Three lower bounds compared for a cosh-type well in three-dimensional hyperbolic space

(a) A particle in three-dimensional hyperbolic space of curvature −1 has H = −∇² + V with V = cosh²r + 2 sech⁴r (ħ²/2m = 1), where r is the distance from a fixed point. E₀ is its lowest energy. Bound E₀ by a solvable potential, by a factorization and by Temple's inequality.
(b) As in (a), with V = 4 cosh²r + 2 sech⁴r.

Bounds are rounded outwards (lower ones down, upper ones up), and energy variances are rounded up. Gaps, percentages and ratios of misses come from the rounded numbers as printed.

(a) The ground state has no node, so work among radial states. Here ∇²ψ = ψ″ + 2ψ′ coth r, with weight sinh²r. Put y = sech²r ∈ (0, 1], so that y′ = −2y tanh r, tanh²r = 1 − y and V = 1/y + 2y².

The Pöschl–Teller potential V₀ = −6y has levels eₙ = 1 − (1 − 2n)² for n < 1/2, and a continuum from 1. Since
  y(V − V₀ − 31/6) = 1 − 31y/6 + 6y² + 2y³ = (y − 1/3)²(95/24 + 2y) + (27/8)(y − 11/27)² ≥ 0
min–max gives E₀ ≥ 31/6.

For real W(r), integrating ‖ψ′ + Wψ‖² by parts gives H = A†A + U, with A = d/dr + W and U = V + div W − W², where div W = W′ + 2W coth r. As A†A ≥ 0, E₀ ≥ inf U, and a number lies under U if the difference can be written with no negative term. With W = (a + by + ky²) tanh r, U = 1/y + 2a − a² + (a² − 2ab + a)y + (2ab − 2ak − b² + 3b − 2k + 2)y² + (2ak + b² − 2bk + 5k)y³ + (2bk − k²)y⁴ + k²y⁵, and inf U is largest near a = 3.51, b = −4.61 and k = 2.57. For W = (10/3 − 4y + 2y²) tanh r,
  div W = 20/3 + 10y/3 − 16y² + 10y³ and W² = 100/9 − 340y/9 + 56y² − 136y³/3 + 20y⁴ − 4y⁵
  U = 1/y − 40/9 + 370y/9 − 70y² + 166y³/3 − 20y⁴ + 4y⁵
  y(U − 56/9) = 1 − 32y/3 + 370y²/9 − 70y³ + 166y⁴/3 − 20y⁵ + 4y⁶ = (y − 3/4)²[(y − 1/4)²[4(y − 3/2)² + 89/6] + 2(y − 1/3)² + 53/6624] + (507/1472)(y − 4/13)² ≥ 0
so E₀ ≥ 56/9 > 6.22.

Let E₁ be the next level in this sector. The Pöschl–Teller potential V₀ = −20y has levels eₙ = 1 − (3 − 2n)² for n < 3/2, and a continuum from 1. Since
  y(V − V₀ − 9) = 1 − 9y + 20y² + 2y³ = 2y(y − 1/4)² + 21(y − 73/336)² + 47/5376 ≥ 0
min–max gives E₁ ≥ 9. If E₁ ≥ ρ, then (H − E₀)(H − ρ) ≥ 0, so a state of mean energy η < ρ and variance σ² gives Temple's bounds η − σ²/(ρ − η) ≤ E₀ ≤ η.

For ψ = φ = (sech r)^(7/2), (H + 21/4)ψ = (1/y + 63y/4 + 2y²)φ. Averaging over the normalized φ², ⟨yⁿ⁺¹⟩/⟨yⁿ⟩ = (2n + 5)/(2(n + 4)), so ⟨1/y²⟩ = 8, ⟨1/y⟩ = 2, ⟨y⟩ = 5/8, ⟨y²⟩ = 7/16, ⟨y³⟩ = 21/64 and ⟨y⁴⟩ = 33/128. Then
  (ψ, (H + 21/4)ψ) = ⟨1/y + 63y/4 + 2y²⟩ = 2 + 315/32 + 7/8 = 407/32
  ‖(H + 21/4)ψ‖² = ⟨1/y² + 63/2 + 4y + 3969y²/16 + 63y³ + 4y⁴⟩ = 8 + 63/2 + 5/2 + 27783/256 + 1323/64 + 33/32 = 44091/256
so η = −21/4 + 407/32 = 239/32 and σ² = 44091/256 − (407/32)² < 10.5. Thus E₀ ≥ 239/32 − 10.5/(9 − 239/32) = 137/224 > 0.61.

So 6.22 ≤ E₀ ≤ 7.47, a gap of 30% of the zero-point energy (4.18). Numerically (uncertified) E₀ ≈ 6.560. On the same scale the lower bounds 5.16, 6.22 and 0.61 miss it by 33%, 8.1% and 142%, and the upper by 22%. Here the factorization comes 1.4/0.34 ≈ 4.1 times closer than the solvable potential.

(b) Put y = sech²r ∈ (0, 1], so that y′ = −2y tanh r, tanh²r = 1 − y and V = 4/y + 2y².

The Pöschl–Teller potential V₀ = −12y has levels eₙ = 1 − (2 − 2n)² for n < 1, and a continuum from 1. Since
  y(V − V₀ − 115/8) = 4 − 115y/8 + 12y² + 2y³ = 2y(y − 1/2)² + 14(y − 17/32)² + 25/512 ≥ 0
min–max gives E₀ ≥ −3 + 115/8 = 91/8.

With W = (a + by + ky²) tanh r, U = 4/y + 2a − a² + (a² − 2ab + a)y + (2ab − 2ak − b² + 3b − 2k + 2)y² + (2ak + b² − 2bk + 5k)y³ + (2bk − k²)y⁴ + k²y⁵, and inf U is largest near a = 5.64, b = −5.93 and k = 2.72. For W = (11/2 − 17y/3 + 8y²/3) tanh r,
  div W = 11 + 11y/2 − 67y²/3 + 40y³/3 and W² = 121/4 − 1111y/12 + 1114y²/9 − 275y³/3 + 112y⁴/3 − 64y⁵/9
  U = 4/y − 77/4 + 1177y/12 − 1297y²/9 + 105y³ − 112y⁴/3 + 64y⁵/9
  y(U − 407/32) = 4 − 1023y/32 + 1177y²/12 − 1297y³/9 + 105y⁴ − 112y⁵/3 + 64y⁶/9 = (y − 3/4)²[(y − 2/5)²[(64/9)(y − 59/40)² + 6212/225] + 179/7500 + 157y/750] + (7/16)(y − 1/2)² ≥ 0
so E₀ ≥ 407/32 > 12.71.

The Pöschl–Teller potential V₀ = −30y has levels eₙ = 1 − (4 − 2n)² for n < 2, and a continuum from 1. Since
  y(V − V₀ − 22) = 4 − 22y + 30y² + 2y³ = (y − 1/3)²(76/3 + 2y) + 6(y − 4/9)² ≥ 0
min–max gives E₁ ≥ −3 + 22 = 19.

For ψ = φ = sech⁴r, (H + 8)ψ = (4/y + 20y + 2y²)φ. Averaging over the normalized φ², ⟨yⁿ⁺¹⟩/⟨yⁿ⟩ = 2(n + 3)/(2n + 9), so ⟨1/y²⟩ = 35/8, ⟨1/y⟩ = 7/4, ⟨y⟩ = 2/3, ⟨y²⟩ = 16/33, ⟨y³⟩ = 160/429 and ⟨y⁴⟩ = 128/429. Then
  (ψ, (H + 8)ψ) = ⟨4/y + 20y + 2y²⟩ = 7 + 40/3 + 32/33 = 703/33
  ‖(H + 8)ψ‖² = ⟨16/y² + 160 + 16y + 400y² + 80y³ + 4y⁴⟩ = 70 + 160 + 32/3 + 6400/33 + 12800/429 + 512/429 = 5122/11
so η = −8 + 703/33 = 439/33 and σ² = 5122/11 − (703/33)² < 11.9. Thus E₀ ≥ 439/33 − 11.9/(19 − 439/33) > 11.21.

So 12.71 ≤ E₀ ≤ 13.31, a gap of 8.6% of the zero-point energy (6.94). Numerically (uncertified) E₀ ≈ 12.944. On the same scale the lower bounds 11.37, 12.71 and 11.21 miss it by 23%, 3.4% and 25%, and the upper by 5.3%. Here the factorization comes 1.574/0.234 ≈ 6.7 times closer than the solvable potential.